Temple's bound with a proved gap for a 12-site piece of the triangular lattice in the Hubbard model

The sites, with one orbital each, lie on a triangular grid:

 1   2   3
   4   5   6   7   8
 9      10  11  12

The 20 nearest-neighbour bonds are 1–2–3, 4–5–6–7–8, 10–11–12, 1–4, 2–4, 2–5, 3–5, 3–6, 4–9, 5–10, 6–10, 6–11, 7–11, 7–12 and 8–12. The Hamiltonian is H = −t Σ hᵢⱼ + U Σ nᵢ↑nᵢ↓, where hᵢⱼ = Σσ (c†ᵢσ cⱼσ + h.c.) hops along a bond. Here t = 1 and U = 3, so energies are in units of t.

With five electrons and total spin 3/2, this finite lattice model has 5,148 multiplets, with energies E₀ ≤ E₁ ≤ …. We bound E₀ from both sides, using only products of the Hamiltonian with vectors.

Bounds are rounded outwards: lower ones (including Temple's ρ) down, and upper ones (the mean energies) up. Differences and percentages come from the printed numbers.

Temple's inequality says that a state with mean energy m and variance σ² gives E₀ ≥ m − σ²/(ρ − m), provided that m < ρ ≤ E₁. It follows from ⟨(H − E₀)(H − ρ)⟩ ≥ 0. A Ritz value for E₁ is an upper bound, so it can't serve as ρ. But the repulsion is positive, so no level Eⱼ falls as U grows, and at U = 0 all are known. The one-electron levels are −3.7817, −2.8072, −1.6058, −0.6627, −0.1816, 0.2562, 0.5794, 1, 1.3327, 1.7059, 2.0253 and 2.1396. Listing their occupations from the lowest up, the free quartets begin:

level | occupations | energy
E₀ | 2111 | −12.6391
E₁ | 21101 | −12.1580
E₂ | 211001 | −11.7202
E₃ | 1211 | −11.6646
E₄ | 2110001 | −11.3970
E₅ | 21011 | −11.2149

The free E₁ gives ρ = −12.159, but at U = 3 the best trial state has m = −11.8657637, which is above it. So start from E₂ ≥ −11.721 and raise U in steps, with the start and the steps planned from the numerical low spectrum up to the final U. Eⱼ ≥ x means that at most j levels lie below x, so finding i of them in a window under x leaves at most j − i below the window, there and at all larger U. Residuals verify each value to 10⁻⁴ (0.02 s in all, without the planning).

U | known | eigenvalues found below that | conclusion
1.6 | E₂ ≥ −11.721 | −11.7294 | E₁ ≥ −11.730

So ρ = −11.730 is valid at U = 3. The trial states are Lanczos vectors grown from the free ground quartet, which has Σ⟨nᵢ↑nᵢ↓⟩ = 0.0047 + 0.0313 + 0.0396 + 0.0267 + 0.0536 + 0.0634 + 0.0266 + 0.0054 + 0.0013 + 0.0368 + 0.0357 + 0.0127 = 0.3378, and so m ≈ −12.6391 + 3×0.3378. The tridiagonal matrix begins with −11.63, −2.30, −3.93, −5.18, −4.68 on its diagonal and 1.42, 2.31, 3.59, 3.19 beside it. Lehmann's bound is Temple's for the vector of the same Krylov space that makes it highest. Widths are shares of the 0.240 that m gains in all.

Lanczos steps | m ≥ E₀ | σ² | ρ − m | Temple | width | Lehmann | width
0 | −11.626 | 2.01 | −0.104 | no bound | – | no bound | –
1 | −11.8373 | 0.116 | 0.1073 | −12.92 | 451% | −12.87 | 430%
2 | −11.853 | 0.0272 | 0.123 | −12.08 | 95% | −12.04 | 78%
3 | −11.8585 | 0.0113 | 0.1285 | −11.947 | 37% | −11.916 | 24%
4 | −11.8607 | 0.00754 | 0.1307 | −11.919 | 24% | −11.889 | 12%
6 | −11.8636 | 0.00516 | 0.1336 | −11.903 | 16% | −11.875 | 4.8%
8 | −11.8651 | 0.00171 | 0.1351 | −11.878 | 5.4% | −11.8697 | 1.9%
10 | −11.86559 | 0.000598 | 0.13559 | −11.8701 | 1.9% | −11.8672 | 0.67%
12 | −11.86572 | 0.000173 | 0.13572 | −11.8670 | 0.53% | −11.86625 | 0.22%
15 | −11.8657637 | 0.0000133 | 0.1357637 | −11.865862 | 0.041% | −11.865820 | 0.023%

Taking E₀ ≈ −11.8657637, after three steps the upper bound is off by 0.0073 and Temple's by 0.081. The inequality allows the admixed states to sit at ρ, 0.136 above E₀, while their typical excitation energy σ²/(m − E₀) is 0.0113/0.0073 ≈ 1.5. The numerical E₁ ≈ −11.445 in place of ρ would narrow Temple's last bracket by a factor of 3.10. Temple's last bound is −11.865862, and Lehmann's best gives −11.865820 ≤ E₀ ≤ −11.8657637. This quartet is nondegenerate, with the next at least 0.1357637 higher.